A ring of 11 squares around 1/4 of a flux quantum

A B C D ·
E ○ ○ F G
H I J K ·

A flux f = 1/4 threads the hole ○, and the lettered unit squares are field-free, with Neumann walls. Bound the lowest eigenvalue λ₁ of the continuum magnetic Laplacian.

Bounds, including those on the difference between two levels, are rounded outwards (lower ones down, upper ones up). Gaps and that difference come from the printed bounds.

For an upper bound, let ψ have constant modulus, and let its phase change only across the strips from the hole to the outside: B, C, E, I and J of length 1; FG of length 2. They add like resistors, to Σ1/length = 11/2, so λ₁ ≤ (π/2)²/(11×11/2) ≤ 0.0408.

From below, split ψ into its means on the squares and a remainder, which costs at least π². That gives 1/λ₁ ≤ 1/a + 1/π², where a is the lowest level of the squares' graph Laplacian, with the phase π/2 on HI. Less 0.0222, that matrix has these Gaussian pivots:

square | neighbours | diagonal | pivot
A | B E | 1.9778 | 1.978
B | A C | 1.9778 | 1.472
C | B D | 1.9778 | 1.299
D | C F | 1.9778 | 1.208
E | A H | 1.9778 | 1.150
F | D G K | 2.9778 | 2.108
G | F | 0.9778 | 0.503
H | E I | 1.9778 | 1.075
I | H J | 1.9778 | 1.047
J | I K | 1.9778 | 1.023
K | F J | 1.9778 | 0.00098

All 11 are positive, so a > 0.0222 and λ₁ ≥ 0.0221. On Crouzeix–Raviart triangles of diameter h:

h | edges | Liu's bound | linear Ritz | gap/Ritz | time
1 | 77 | 0.0247 | 0.0310 | 20% | 20 ms
1/2 | 286 | 0.0263 | 0.0288 | 8.7% | 30 ms
1/4 | 1100 | 0.02698 | 0.02797 | 3.5% | 60 ms
1/8 | 4312 | 0.02726 | 0.02766 | 1.4% | 0.2 s

Given Liu's bound on a higher level, Lehmann–Goerisch with quartic elements encloses two.

f | graph bound | given | λ₁ | λ₂ | strips' bound
1/10 | 0.00357 | λ₃ ≥ 0.54 | 0.004414 to 0.004415 | 0.3275 to 0.3276 | 2π²/3025 ≤ 0.00653
1/5 | 0.0142 | λ₃ ≥ 0.613 | 0.01760 to 0.01761 | 0.2697 to 0.2698 | 8π²/3025 ≤ 0.0262
1/4 | 0.0221 | λ₃ ≥ 0.654 | 0.02745 to 0.02746 | 0.2400 to 0.2401 | π²/242 ≤ 0.0408
3/10 | 0.0317 | λ₃ ≥ 0.695 | 0.03940 to 0.03941 | 0.2112 to 0.2113 | 18π²/3025 ≤ 0.0588
2/5 | 0.0558 | λ₃ ≥ 0.772 | 0.06921 to 0.06923 | 0.1583 to 0.1584 | 32π²/3025 ≤ 0.105
9/20 | 0.0695 | λ₃ ≥ 0.799 | 0.08613 to 0.08615 | 0.1355 to 0.1356 | 81π²/6050 ≤ 0.133
1/2 | 0.0790 | λ₃ ≥ 0.81 | 0.09760 to 0.09762 | 0.1221 to 0.1222 | 2π²/121 ≤ 0.164

At f = 1/2 they avoid crossing by 0.0244 to 0.0246, and the lower quartic state has these probabilities, in percent and uncertified:

 1.3  4.6 10.5 15.4    ·
 0.2    ○    ○ 16.8 19.4
 1.3  4.6 10.5 15.4    ·